Barta's bound for the XXZ model on a strip of 10 edge-sharing triangles

For 12 spins 1/2, H = Σ (−SᵢˣSⱼˣ − SᵢʸSⱼʸ + 0.5 SᵢᶻSⱼᶻ) over 21 bonds: the path 1–2–…–12, 1–3, 2–4, 3–5, 4–6, 5–7, 6–8, 7–9, 8–10, 9–11, 10–12. Bound the lowest energy E with total Sᶻ = 0, and the step from E to the lowest energy with Sᶻ = 1.

Bounds are rounded outwards (lower ones down, upper ones up) unless marked “about”, and the stars' minima are rounded down. Errors and the step's range come from the printed bounds.

Every exchange element is −1/2, though the graph has odd loops, so E ≥ min Hψ/ψ for any ψ > 0 on the 924 configurations with 6 spins down. If a counts antiparallel bonds, ψ = 1 has Hψ/ψ = 2.625 − 0.75a. As a is at most 16 and averages 21×2×6×6/(12×11) = 126/11, −9.375 ≤ E ≤ −5.965.

Take ψ = tᵃ with t = 1.17. Exchanging an antiparallel bond's spins adds −½t^(the change in a) to the diagonal energy. The worst configuration at each a:
a | configurations | down spins of the worst | Hψ/ψ
16 | 2 | {2,3,6,7,10,11} | −1.375 − ½(4t⁻¹ + 12t⁻²) ≥ −7.468
15 | 28 | {1,4,5,7,10,11} | −1.125 − ½(4 + 4t⁻¹ + 7t⁻²) ≥ −7.392
14 | 98 | {2,3,5,7,10,11} | −0.875 − ½(t² + 6 + 4t⁻¹ + 3t⁻²) ≥ −7.365
13 | 186 | {1,4,5,6,10,11} | −0.625 − ½(3t² + 2t + 4 + 2t⁻¹ + 2t⁻²) ≥ −7.434
12 | 186 | {2,3,5,7,9,11} | −0.375 − ½(5t² + 2t + 3 + 2t⁻¹) ≥ −7.322
11 | 174 | {1,3,5,7,9,11} | −0.125 − ½(7t² + 4t) ≥ −7.257
10 | 92 | {2,3,4,9,10,11} | 0.125 − ½(2t⁴ + 4t² + 2t + 2) ≥ −6.657
9 | 84 | {1,2,7,8,9,10} | 0.375 − ½(2t⁴ + 2t³ + 3t² + 2t) ≥ −6.324
8 | 32 | {1,6…10} | 0.625 − ½(2t⁴ + t³ + 3t² + 2t) ≥ −5.274
7 | 24 | {1,7…11} | 0.875 − ½(2t⁴ + 3t² + 2t) ≥ −4.223
6 | 10 | {4…9} | 1.125 − ½(2t⁴ + 2t³ + 2t²) ≥ −3.720
5 | 6 | {2…7} | 1.375 − ½(2t⁴ + 2t² + t) ≥ −2.453
3 | 2 | {1…6} | 1.875 − ½(2t⁴ + t²) ≥ −0.684
So E ≥ −7.468. Raising t worsens the row a = 13, and lowering it a = 16. Numerically, those values of a hold 30% and 1.7% of the true state's weight.

For comparison, a star of d bonds with Sᶻ = m has its lowest level at −Δ/4 − ½√((d+1)²/4 + (Δ² − 1)m²) if |m| ≤ (d − 1)/2, where Δ = 0.5 is the zz coupling. Its polarized states, at Δd/4, lie higher. H is half the sum of the stars of 2, 3 and 4 bonds around every site, with the minima −0.125 − ½√(1.5² − 0.75×0.5²), −0.125 − 4/4 and −0.125 − ½√(2.5² − 0.75×0.5²), so E ≥ ½(−2×0.844 − 2×1.125 − 8×1.357) = −7.397.

The eigenvector certifies −6.81478 ≤ E ≤ −6.81477. Barta's and Rayleigh's bounds, each optimized, with parameters counted after symmetry and errors relative to that upper end:
  tᵃ (1 parameter): −7.442 (9.2%) and −6.663 (2.2%)
  a factor per bond (11 parameters): −7.230 (6.1%) and −6.716 (1.4%)
  + pairs at distance 2 (20 parameters, 0.1 s): −6.969 (2.3%) and −6.8083 (0.095%)
  + all pairs (30 parameters, 0.2 s): −6.886 (1.0%) and −6.81386 (0.013%)
Rayleigh's best t is about 1.295, and at its unrounded value Barta's bound is about −8.6.

With 5 spins down, such functions give [−6.646, −6.5592]. So by them alone the step lies between −6.646 + 6.81386 = 0.16786 and −6.5592 + 6.886 = 0.3268. That sector's eigenvector certifies [−6.56046, −6.56045], and the two eigenvectors narrow the difference to [0.25431, 0.25433].